Completing the square for a cubic potential on the line

(a) A particle on the line has H = −d²/dx² + V with V = |x|³/2 + x²/4 − |x| (ħ²/2m = 1). E₀ is its lowest energy among odd states. Bound E₀ from below by factorizing H, and from above by a trial state.
(b) As in (a), with V = |x|³/2 + x²/2 − |x|.
(c) As in (a), with V = |x|³/2 + x² − |x|.

Bounds are rounded outwards (lower ones down, upper ones up). Gaps, and the percentages by which bounds miss, come from the rounded numbers as printed.

(a) Writing ψ = xf(|x|) makes f a radial function in 3 dimensions, with ∇²f = f″ + 2f′/x and weight x². Below, x stands for |x|.

For real W(x), integrating ‖f′ + Wf‖² by parts gives H = A†A + U, with A = d/dx + W and U = V + div W − W², where div W = W′ + 2W/x (it is enough to treat f that vanish near x = 0). As A†A ≥ 0, E₀ ≥ inf U, and a number lies under U if the difference can be written with no negative term.

With W = ax, U = x³/2 + (1/4 − a²)x² − x + 3a, and inf U is largest near a = 0.908. For W = 5x/6,
  div W = 5/2 and W² = 25x²/36
  U = x³/2 − 4x²/9 − x + 5/2
  U − 38/25 = x³/2 − 4x²/9 − x + 49/50 = (x − 6/5)²(x/2 + 19/90) + (49/90)(x − 39/35)² ≥ 0
so E₀ ≥ 38/25 = 1.52.

With W = kx + b + a/x, U = x³/2 + (1/4 − k²)x² − (2bk + 1)x − 2ak − b² + 3k + (2b − 2ab)/x + (a − a²)/x², and inf U is largest near a = 0.164, b = −0.491 and k = 1.22. For W = 5x/4 − 9/16 + 7/(32x),
  div W = 15/4 − 9/(8x) + 7/(32x²) and W² = 25x²/16 − 45x/32 + 221/256 − 63/(256x) + 49/(1024x²)
  U = x³/2 − 21x²/16 + 13x/32 + 739/256 − 225/(256x) + 175/(1024x²)
  x²(U − 17/10) = x⁵/2 − 21x⁴/16 + 13x³/32 + 1519x²/1280 − 225x/256 + 175/1024 = (x − 5/12)²[(1/2)x(x − 7/5)² + (121/240)(x − 307/220)² + 251/96000] + 17x²/8640 + 215x/13824 ≥ 0
so E₀ ≥ 17/10 = 1.7.

Upper bound. The mean energy of any trial state is at least E₀. The state f = e^(−a²x²/2) has ⟨xⁿ⁺²⟩/⟨xⁿ⟩ = (n + 3)/(2a²) and ⟨x⟩ = 2/(√π·a), and kinetic energy 3a²/2. So ⟨H⟩ = 3a²/2 + 2/(√π·a³) + 3/(8a²) − 2/(√π·a), which has a minimum near a = 1.00, and a = 1 gives E₀ ≤ 3/2 + 2/√π + 3/8 − 2/√π = 15/8 = 1.875.

So 1.700 ≤ E₀ ≤ 1.875, a gap of 7.7% of the height above the bottom of the well (2.26). Numerically (uncertified) E₀ ≈ 1.8563. On the same scale the lower bounds 1.520 and 1.700 miss it by 15% and 6.9%, and the upper by 0.83%. In the numerical state, and for the last W, ⟨A†A⟩ makes up 13% of E₀ − 17/10 and ⟨U − 17/10⟩ the other 87%.

(b) With W = ax, U = x³/2 + (1/2 − a²)x² − x + 3a, and inf U is largest near a = 1.00. For W = x,
  div W = 3 and W² = x²
  U = x³/2 − x²/2 − x + 3
  U − 97/50 = x³/2 − x²/2 − x + 53/50 = (x − 6/5)²(x/2 + 3/5) + (1/10)(x − 7/5)² ≥ 0
so E₀ ≥ 97/50 = 1.94.

With W = kx + b + a/x, U = x³/2 + (1/2 − k²)x² − (2bk + 1)x − 2ak − b² + 3k + (2b − 2ab)/x + (a − a²)/x², and inf U is largest near a = 0.135, b = −0.422 and k = 1.28. For W = 5x/4 − 5/12 + 7/(48x),
  div W = 15/4 − 5/(6x) + 7/(48x²) and W² = 25x²/16 − 25x/24 + 155/288 − 35/(288x) + 49/(2304x²)
  U = x³/2 − 17x²/16 + x/24 + 925/288 − 205/(288x) + 287/(2304x²)
  x²(U − 417/200) = x⁵/2 − 17x⁴/16 + x³/24 + 8113x²/7200 − 205x/288 + 287/2304 = (x − 2/5)²[(x − 6/5)²(x/2 + 43/80) + x/600 + 149/36000] + 59x/36000 + 51/800000 ≥ 0
so E₀ ≥ 417/200 = 2.085.

Upper bound. The state f = e^(−a²x²/2) has ⟨xⁿ⁺²⟩/⟨xⁿ⟩ = (n + 3)/(2a²) and ⟨x⟩ = 2/(√π·a), and kinetic energy 3a²/2. So ⟨H⟩ = 3a²/2 + 2/(√π·a³) + 3/(4a²) − 2/(√π·a), which has a minimum near a = 1.04, and a = 17/16 gives E₀ ≤ 867/512 + 8192/(4913√π) + 192/289 − 32/(17√π) < 2.237.

So 2.085 ≤ E₀ ≤ 2.237, a gap of 6.0% of the height above the bottom of the well (2.54). Numerically (uncertified) E₀ ≈ 2.2196. On the same scale the lower bounds 1.940 and 2.085 miss it by 11% and 5.3%, and the upper by 0.69%. In the numerical state, and for the last W, ⟨A†A⟩ makes up 11% of E₀ − 417/200 and ⟨U − 417/200⟩ the other 89%.

(c) With W = ax, U = x³/2 + (1 − a²)x² − x + 3a, and inf U is largest near a = 1.18. For W = 5x/4,
  div W = 15/4 and W² = 25x²/16
  U = x³/2 − 9x²/16 − x + 15/4
  U − 31/12 = x³/2 − 9x²/16 − x + 7/6 = (x − 4/3)²(x/2 + 19/48) + (3/8)(x − 10/9)² ≥ 0
so E₀ ≥ 31/12 > 2.583.

Upper bound. The state f = e^(−a²x²/2) has ⟨xⁿ⁺²⟩/⟨xⁿ⟩ = (n + 3)/(2a²) and ⟨x⟩ = 2/(√π·a), and kinetic energy 3a²/2. So ⟨H⟩ = 3a²/2 + 2/(√π·a³) + 3/(2a²) − 2/(√π·a), which has a minimum near a = 1.12, and a = 9/8 gives E₀ ≤ 243/128 + 1024/(729√π) + 32/27 − 16/(9√π) < 2.874.

So 2.583 ≤ E₀ ≤ 2.874, a gap of 9.5% of the height above the bottom of the well (3.07). Numerically (uncertified) E₀ ≈ 2.8640. On the same scale the lower bound misses it by 9.2%, and the upper by 0.33%. In the numerical state, ⟨A†A⟩ makes up 3% of E₀ − 31/12 and ⟨U − 31/12⟩ the other 97%.